Replacing the long-range repulsion in cyclooctatetraene by a short-range lower bound

The molecule is C₈H₈, with the SMILES C1=CC=CC=CC=C1. Its eight carbons, numbered in that order, have one π orbital each, and the eight bonds are 1–2–…–8 and 1–8. The Hamiltonian is H = −t Σ hᵢⱼ + U Σ nᵢ↑nᵢ↓ + Σ Vᵢⱼ(nᵢ − 1)(nⱼ − 1), where hᵢⱼ = Σσ (c†ᵢσ cⱼσ + h.c.) hops along a bond. Here t = 2.4 eV and U = 8 eV. The geometry is idealized as flat, with bonds of 1.4 Å and regular rings. The last sum has each pair of atoms once. At r Å apart, Vᵢⱼ is the screened form U/(2√(1 + 0.6117r²)) rounded to 0.01 eV, which at the shortest distances gives 2.70 eV at 1.40 Å, 1.77 eV at 2.59 Å and 1.42 eV at 3.38 Å.

E₀ is the lowest energy of this finite Pariser–Parr–Pople model with eight π electrons. How much of the repulsion can a short-range model keep, while staying below it as an operator?

Bounds are rounded outwards (lower ones down, upper ones up), and the uniform repulsion W is rounded down. Errors come from the printed numbers.

Up to one-body terms the repulsion is ½Σᵢⱼ Vᵢⱼnᵢnⱼ, with Vᵢᵢ = U. Its rows for inequivalent atoms are:
atom 1: 8.00, 2.70, 1.77, 1.42, 1.32, 1.42, 1.77, 2.70

Put xᵢ = nᵢ − 1, so that Σxᵢ = 0; all eigenvalues below are on such neutral vectors. If V − W is positive semidefinite on them, dropping ½x·(V − W)x can only lower the energy. This is Onsager's argument, and it leaves the repulsion W and a one-body potential. The simpler model's ground state, tried in the full H, also gives an upper bound. A uniform on-site W can be as large as V's least eigenvalue, 4.620 eV, whose charge pattern is (0.35, −0.35, 0.35, −0.35, 0.35, −0.35, 0.35, −0.35). With W = 4.62 eV, the dropped term's mean in H's numerical ground state is spread over V's eigenvectors as follows.

eigenvalue v | ⟨x²⟩ along it | ½(v − 4.62)⟨x²⟩
4.620 | 0.5249 | 0.000
4.870 (2 modes together) | 0.9316 | 0.116
5.780 (2 modes together) | 0.6098 | 0.354
8.490 (2 modes together) | 0.2332 | 0.451

A small semidefinite program then chooses, for each of two ranges, a W that is positive semidefinite on neutral vectors and makes that mean nearly least, and V − W ⪰ 0 is checked exactly after rounding. The table has one entry of each symmetry class where some W isn't 0.

atom or pair | V | W up to one bond | W up to two bonds
1 | 8.00 | 5.77 | 6.56
1–2 | 2.70 | 0.64 | 1.36
1–3 | 1.77 | 0 | 0.39

Each interacting model's energy is certified by Cholesky factorization in every spin sector, in about 3.4 s. The best determinant found, which breaks spin symmetry with |n↑ − n↓| up to 0.53, gives −13.729 eV, which is 1.269 eV above the last row's upper bound. Errors are measured from that bound, as shares of this correlation energy.

W | largest eigenvalue of V − W | dropped term's mean in H's state | Σ⟨nᵢ↑nᵢ↓⟩ in the simpler model | E₀ ≥ | E₀ ≤ | lower bound's error
none (Hartree) | 8.49 | 6.233 | degenerate | −23.177 | – | 645%
uniform on-site | 3.87 | 0.921 | 1.26 | −15.989 | −14.920 | 78%
up to one bond | 1.81 | 0.251 | 1.18 | −15.257 | −14.990 | 20%
up to two bonds | 0.23 | 0.109 | 1.16 | −15.109 | −14.997 | 8.7%
all of V | 0.00 | 0.000 | 1.15 | −14.999 | −14.998 | –

Cutting V off in the fluctuations x, while keeping the one-body potential, isn't safe. Taking U alone or U and the bonds' Vᵢⱼ as W leaves least eigenvalues of −3.38 and −3.33 eV in V − W, and gives energies of about −12.371 and −14.862 eV, both above E₀.